The one-dimensional soft-Coulomb model of [H–Li–H]⁺

Four electrons on a continuous line repel by w(r) = 1/√(r² + 0.5625), in atomic units. Fixed nuclei of charges 1, 3 and 1 at x = −3.5, −0.5 and 3.5 attract each with v(x) = −1/√((x + 3.5)² + 0.5625) − 3/√((x + 0.5)² + 0.5625) − 1/√((x − 3.5)² + 0.5625). E is the lowest singlet, and E′ the lowest triplet. Nuclear repulsion is not included.

Bounds, including those on v, orbital energies and Onsager's cost, are rounded outwards (lower ones down, upper ones up). Gaps and the percentage recovered come from the printed numbers.

Cutting the line at ±10 with Neumann conditions can only lower E, and v ≥ −0.542 outside. With one, two, three or four electrons out there, their repulsion dropped and the rest bounded as below, the energy is at least −7.530 − 0.542 = −8.072, −6.209 − 2 × 0.542 = −7.293, −3.600 − 3 × 0.542 = −5.226 or −4 × 0.542 = −2.168. So a lower bound for |x| < 10 holds on the whole line, up to −8.072.

At the nuclei, v(−3.5) = −4/3 − 3/√9.5625 − 1/√49.5625 = −2.446, v(−0.5) = −1/√9.5625 − 4 − 1/√16.5625 = −4.569 and v(3.5) = −1/√49.5625 − 3/√16.5625 − 4/3 = −2.213. Inside the cuts, orbitals 1 to 5 have energies of at least −3.600, −2.339, −1.949, −1.734, −1.346. Dropping w gives E ≥ −2 × 3.600 − 2 × 2.339 = −11.878.

Onsager: w is positive definite, so the four electrons with countercharges 0.7, 1.9 and 0.7 at −3.5, −0.5 and 3.5 have energy ≥ 0, self-terms included. In place of their repulsion, v becomes −0.3/√((x + 3.5)² + 0.5625) − 1.1/√((x + 0.5)² + 0.5625) − 0.3/√((x − 3.5)² + 0.5625), at a cost of ½(4 + 0.7² + 1.9² + 0.7²)w(0) + 1.33w(3) + 1.33w(4) + 0.49w(7) ≤ 6.554. The new levels inside the cuts give E ≥ −2 × 1.136 − 2 × 0.631 − 6.554 = −10.088, recovering 54% of w's effect (about 3.29).

A preliminary trial state gives E ≤ −8.58. Bazley's inequality w ≥ P[P(w + c)⁻¹P]⁻¹P − c holds for any projection P and shift c > 0. If P keeps the orbital products with energy under the cutoff −8.58 + 6c, all others stay at or above −8.58, and a finite matrix gives the bound. Projected singly, the pairs in the orbitals (1,1,2,2), even or odd under exchange, would trade means for harmonic means:
pair | number | ⟨w⟩ | 1/⟨1/(w + 0.1)⟩ − 0.1
(1,1) even | 1 | 1.018 | 0.941
(1,2) odd | 3 | 0.690 − 0.101 ≈ 0.589 | 0.521
(1,2) even | 1 | 0.690 + 0.101 ≈ 0.791 | 0.655
(2,2) even | 1 | 0.678 | 0.517
First order is about −11.878 + 1.018 + 3 × 0.589 + 0.791 + 0.678 ≈ −7.624. The cutoff −7.98 keeps 134 singlets and gives −8.620. The best trial state's main configurations in the first eight orbitals have these uncertified weights.
orbitals | energy | in that matrix's lowest state | in the best trial state
(1,1,2,4) | −2 × 3.600 − 2.339 − 1.734 = −11.273 | 0.3820 | 0.3808
(1,1,3,3) | −2 × 3.600 − 2 × 1.949 = −11.098 | 0.2038 | 0.2019
(1,1,4,4) | −2 × 3.600 − 2 × 1.734 = −10.668 | 0.1317 | 0.1328
(1,1,3,5) | −2 × 3.600 − 1.949 − 1.346 = −10.495 | 0.0675 | 0.0672
(1,1,2,2) | −2 × 3.600 − 2 × 2.339 = −11.878 | 0.0585 | 0.0586
(1,1,2,3) | −2 × 3.600 − 2.339 − 1.949 = −11.488 | 0.0543 | 0.0537
(1,1,3,4) | −2 × 3.600 − 1.949 − 1.734 = −10.883 | 0.0523 | 0.0514
all others | – | 0.0499 | 0.0536

Rayleigh–Ritz with walls at ±10 gives upper bounds, and gaps are relative to w's effect, 3.29.
c | cutoff | Neumann states | lower | upper | gap | time
0.1 | −7.98 | 134 | −8.620 | −8.583 | 1.1% | 80 ms
0.3 | −6.78 | 350 | −8.603 | −8.587 | 0.49% | 0.17 s
0.7 | −4.38 | 1600 | −8.5939 | −8.5900 | 0.12% | 1.7 s
With fewer states, Neumann cuts at ±5 give −8.732 inside but only −8.954 outside, and walls there give −8.441. Neumann cuts at ±7 give −8.605 inside and −8.361 outside, and walls there give −8.585. Altogether −8.5939 ≤ E ≤ −8.5900.

The same method encloses the other state.
state | bound without w (inside the cuts) | main orbitals and weight | lower | upper | minus E
lowest triplet | −11.488 | (1,1,3,4), 39% | −8.5942 | −8.5870 | [−0.0042, 0.0069]

Moving the three nuclei gives:
spacings | nuclear repulsion | that plus E | E′ − E (≥ 0 by Lieb–Mattis)
2, 3 | 3w(2) + 3w(3) + w(5) = 2.5724 | [−6.7087, −6.7011] | [0.0286, 0.0531]
2.5, 3.5 | 3w(2.5) + 3w(3.5) + w(6) = 2.1529 | [−6.742, −6.727] | [0, 0.026]
3, 4 | 3w(3) + 3w(4) + w(7) = 1.84934 | [−6.7446, −6.7406] | [0, 0.0069]
3.5, 4.5 | 3w(3.5) + 3w(4.5) + w(8) = 1.6202 | [−6.756, −6.740] | [0, 0.017]
4.5, 5.5 | 3w(4.5) + 3w(5.5) + w(10) = 1.2978 | [−6.750, −6.733] | [0, 0.017]